Handy–Bessis bounds for the double well 2x⁶ + 5x⁴ − x²

A particle on the whole line has H = ½p² + V, with V = 2x⁶ + 5x⁴ − x² and ħ = m = 1. V has local minima of −0.0482 at x ≈ ±0.308; a local maximum of 0 at x = 0. Bound the lowest level, E₀.

Bounds, including derived ones, are rounded outwards (lower ones down, upper ones up). Widths come from the printed numbers.

The lowest state has no node, so μₜ = ∫xᵗψ dx are the moments of a positive measure. For a test function h, (H − E)h = R with
  R = −0.5h″ + (2x⁶ + 5x⁴ − x² − E)h.
At E = E₀, ∫Rψ dx = 0. Taking h = xᵗ for even t gives
  2μₜ₊₆ + 5μₜ₊₄ − μₜ₊₂ − Eμₜ − 0.5t(t − 1)μₜ₋₂ = 0
With μ₀ = 1, in terms of E, μ₂ and μ₄,
  μ₆ = 0.5E + 0.5μ₂ − 2.5μ₄
  μ₈ = 0.5 − 1.25E − 1.25μ₂ + 0.5Eμ₂ + 6.75μ₄
  μ₁₀ = −1.25 + 3.375E + 6.375μ₂ − 1.25Eμ₂ − 18.125μ₄ + 0.5Eμ₄
  μ₁₂ = (54 − 145E + 4E² − 265μ₂ + 58Eμ₂ + 899μ₄ − 40Eμ₄)/16
  μ₁₄ = (−290 + 1011E − 40E² + 1651μ₂ − 330Eμ₂ + 8E²μ₂ − 5905μ₄ + 316Eμ₄)/32

Their Hankel matrix must be positive. For instance,
  μ₂μ₆ − μ₄² = 0.5Eμ₂ + 0.5μ₂² − 2.5μ₂μ₄ − μ₄² ≥ 0
  μ₄μ₈ − μ₆² = −0.25E² − 0.5Eμ₂ + 0.5μ₄ + 1.25Eμ₄ − 0.25μ₂² + 1.25μ₂μ₄ + 0.5Eμ₂μ₄ + 0.5μ₄² ≥ 0
Where that fails, some h has R > 0, which the integral above forbids at E₀. At E = 0.8,
  h = x⁴ − 3.5x² + 3.5
  h″ = 12x² − 7
  R = 2x¹⁰ − 2x⁸ − 11.5x⁶ + 20.2x⁴ − 6.7x² + 0.7
R is positive, with minimum 0.073 at x ≈ ±0.449. As h > 0 too, the local energy E + R/h exceeds E, and E₀ > 0.8 (Barta).
At E = 1.4,
  h = x⁶ − 7x⁴ + 17x² − 12.6
  h″ = 30x⁴ − 84x² + 34
  R = 2x¹² − 9x¹⁰ − 2x⁸ + 65.4x⁶ − 85.2x⁴ + 30.8x² + 0.64
R is positive, with minimum 0.64 at x = 0. Here h changes sign at x ≈ ±1.16. Kept only where h < 0, so that hR < 0, the test function is a trial state of energy below E, so E₀ < 1.4.
The table has the best bounds found as more moments are used, each with an exactly checked h. Diagonalization guides the search for E. The interval's width is relative to the first excitation energy, E₁ − E₀ ≈ 3.02.

moments up to | largest parity block | E₀ | width | seconds
x⁶ | 2 | ≥ −0.1 | — | 0.03
x⁸ | 3 | ≥ −0.1 | — | 0.03
x¹⁰ | 3 | ≥ 0.87 | — | 0.04
x¹² | 4 | [0.87, 1.30] | 0.14 | 0.04
x¹⁴ | 4 | [0.87, 1.17] | 0.099 | 0.05
x¹⁶ | 5 | [1.062, 1.17] | 0.036 | 0.04
x²⁰ | 6 | [1.066, 1.0773] | 0.0037 | 0.05
x²⁴ | 7 | [1.0725, 1.07353] | 3.4×10⁻⁴ | 0.05
x²⁸ | 8 | [1.073298, 1.07349] | 6.4×10⁻⁵ | 0.05
x³² | 9 | [1.073329, 1.073343] | 4.6×10⁻⁶ | 0.07
x⁴⁰ | 11 | [1.07333671, 1.07333697] | 8.6×10⁻⁸ | 0.1

Any positive factor may multiply both the measure and the test function, which changes the recursion. With moments up to x¹⁴, and factors scaled to the diagonalized state's size:

factor | E₀ | width
exp(−0.6x²) | [1.00, 1.088] | 0.029
exp(−1.6x²) | [1.068, 1.13] | 0.021
exp(−4x²) | [1.063, 1.15] | 0.029
exp(−0.7x⁴) | ≤ 1.28 | —
exp(−2x⁴) | ≤ 1.102 | —
exp(−5x⁴) | ≤ 1.36 | —

With the factor exp(−1.6x²),
  R = −0.5h″ + 3.2xh′ + (2x⁶ + 5x⁴ − 6.12x² + 1.6 − E)h
  2μₜ₊₆ + 5μₜ₊₄ − 6.12μₜ₊₂ + [1.6(2t + 1) − E]μₜ − 0.5t(t − 1)μₜ₋₂ = 0
At E = 1.066,
  h = x⁸ − 1.8x⁶ − 2.6x⁴ + 3.46x² + 6.5
  h′ = 8x⁷ − 10.8x⁵ − 10.4x³ + 6.92x
  h″ = 56x⁶ − 54x⁴ − 31.2x² + 6.92
  R = 2x¹⁴ + 1.4x¹² − 20.32x¹⁰ + 31.07x⁸ − 17.3092x⁶ + 3.6564x⁴ − 0.18836x² + 0.011
R is positive, with minimum 0.0075 at x ≈ ±0.665. Also h > 0, so E₀ > 1.066.
At E = 1.15,
  h = x⁴ − 0.84x² − 1.7
  h′ = 4x³ − 1.68x
  h″ = 12x² − 1.68
  R = 2x¹⁰ + 3.32x⁸ − 13.72x⁶ + 9.8908x⁴ − 1.35x² + 0.075
R is positive, with minimum 0.023 at x ≈ ±0.286. Here h changes sign at x ≈ ±1.34, so E₀ < 1.15.

moments up to | E₀ with this factor | width | seconds
x⁶ | ≥ 0.03 | — | 0.02
x⁸ | [0.77, 2.1] | 0.44 | 0.03
x¹⁰ | [0.77, 1.14] | 0.12 | 0.04
x¹² | [0.98, 1.13] | 0.050 | 0.03
x¹⁴ | [1.068, 1.13] | 0.021 | 0.03
x¹⁶ | [1.068, 1.079] | 0.0036 | 0.03
x²⁰ | [1.07313, 1.0745] | 4.5×10⁻⁴ | 0.04
x²⁴ | [1.07320, 1.073350] | 5.0×10⁻⁵ | 0.05
x²⁸ | [1.0733339, 1.073348] | 4.7×10⁻⁶ | 0.06
x³² | [1.0733361, 1.07333714] | 3.4×10⁻⁷ | 0.07

Together, these bounds put E₀ in [1.07333671, 1.07333697]. E₀ is concave in the coefficient of x⁴ in V, with slope ⟨x⁴⟩. The same method gives E₀ ≥ 1.0302848 at 4.4 and E₀ ≥ 1.1138729 at 5.6. The chords to E₀ ≤ 1.07333697 at 5 put ⟨x⁴⟩ in [0.0675, 0.0718], and diagonalization gives 0.0696.

Perturbation theory about the oscillator 5.12x², whose lowest state is exp(−1.6x²), multiplies that state by 1 + h₁ + h₂ + …, with
  h₁ = (116883x² − 126000x⁴ − 25600x⁶)/245760
  h₂ = (107776947195x² + 151393105512x⁴ − 74038176000x⁶ + 137884723200x⁸ + 57507840000x¹⁰ + 5242880000x¹²)/966367641600
Its partial sums, of the terms as rounded, compare with the best bounds on E₀ as follows.

order | energy term | sum | (sum − nearer bound)/(E₁ − E₀)
0 and 1 | 92111/81920 ≈ 1.1244 | 1.1244 | 0.017
2 | ≈ −0.1115 | 1.0129 | −0.020
3 | ≈ 0.2832 | 1.2961 | 0.074
4 | ≈ −1.4336 | −0.1375 | −0.40
5 | ≈ 10.4674 | 10.3299 | 3.1
6 | ≈ −104.4337 | −94.1038 | −32

Let E* be the lowest level for odd states. With test functions x exp(−1.6x²) h,
  R = −0.5h″ + (3.2x − x⁻¹)h′ + (2x⁶ + 5x⁴ − 6.12x² + 4.8 − E)h
  2μₜ₊₆ + 5μₜ₊₄ − 6.12μₜ₊₂ + [1.6(2t + 3) − E]μₜ − 0.5t(t + 1)μₜ₋₂ = 0
  μ₆ = −2.4 + 0.5E + 3.06μ₂ − 2.5μ₄
  μ₈ = 7.5 − 1.25E − 13.25μ₂ + 0.5Eμ₂ + 9.31μ₄
  μ₁₀ = (−130470 + 23275E + 237443μ₂ − 6250Eμ₂ − 198625μ₄ + 2500Eμ₄)/5000
At E = 3.9,
  h = x⁶ − 4x⁴ + 2x² + 6.8
  h′ = 6x⁵ − 16x³ + 4x
  h″ = 30x⁴ − 48x² + 4
  R = 2x¹² − 3x¹⁰ − 22.12x⁸ + 68.18x⁶ − 54.04x⁴ + 12.984x² + 0.12
R is positive, with minimum 0.12 at x = 0. Also h > 0, so E* > 3.9.
At E = 4.24,
  h = x⁸ − 20x⁶ + 120x⁴ − 46x² − 190
  h′ = 8x⁷ − 120x⁵ + 480x³ − 92x
  h″ = 56x⁶ − 600x⁴ + 1440x² − 92
  R = 2x¹⁴ − 35x¹² + 133.88x¹⁰ + 656.56x⁸ − 1775.6x⁶ + 1354.72x⁴ − 357.36x² + 31.6
R is positive, with minimum 1.2 at x ≈ ±0.455. Here h changes sign at x ≈ ±1.32, so E* < 4.24.
Moments up to x³² put E* in [4.0958324, 4.0958357], and E* − E₀ in [3.02249543, 3.02249899].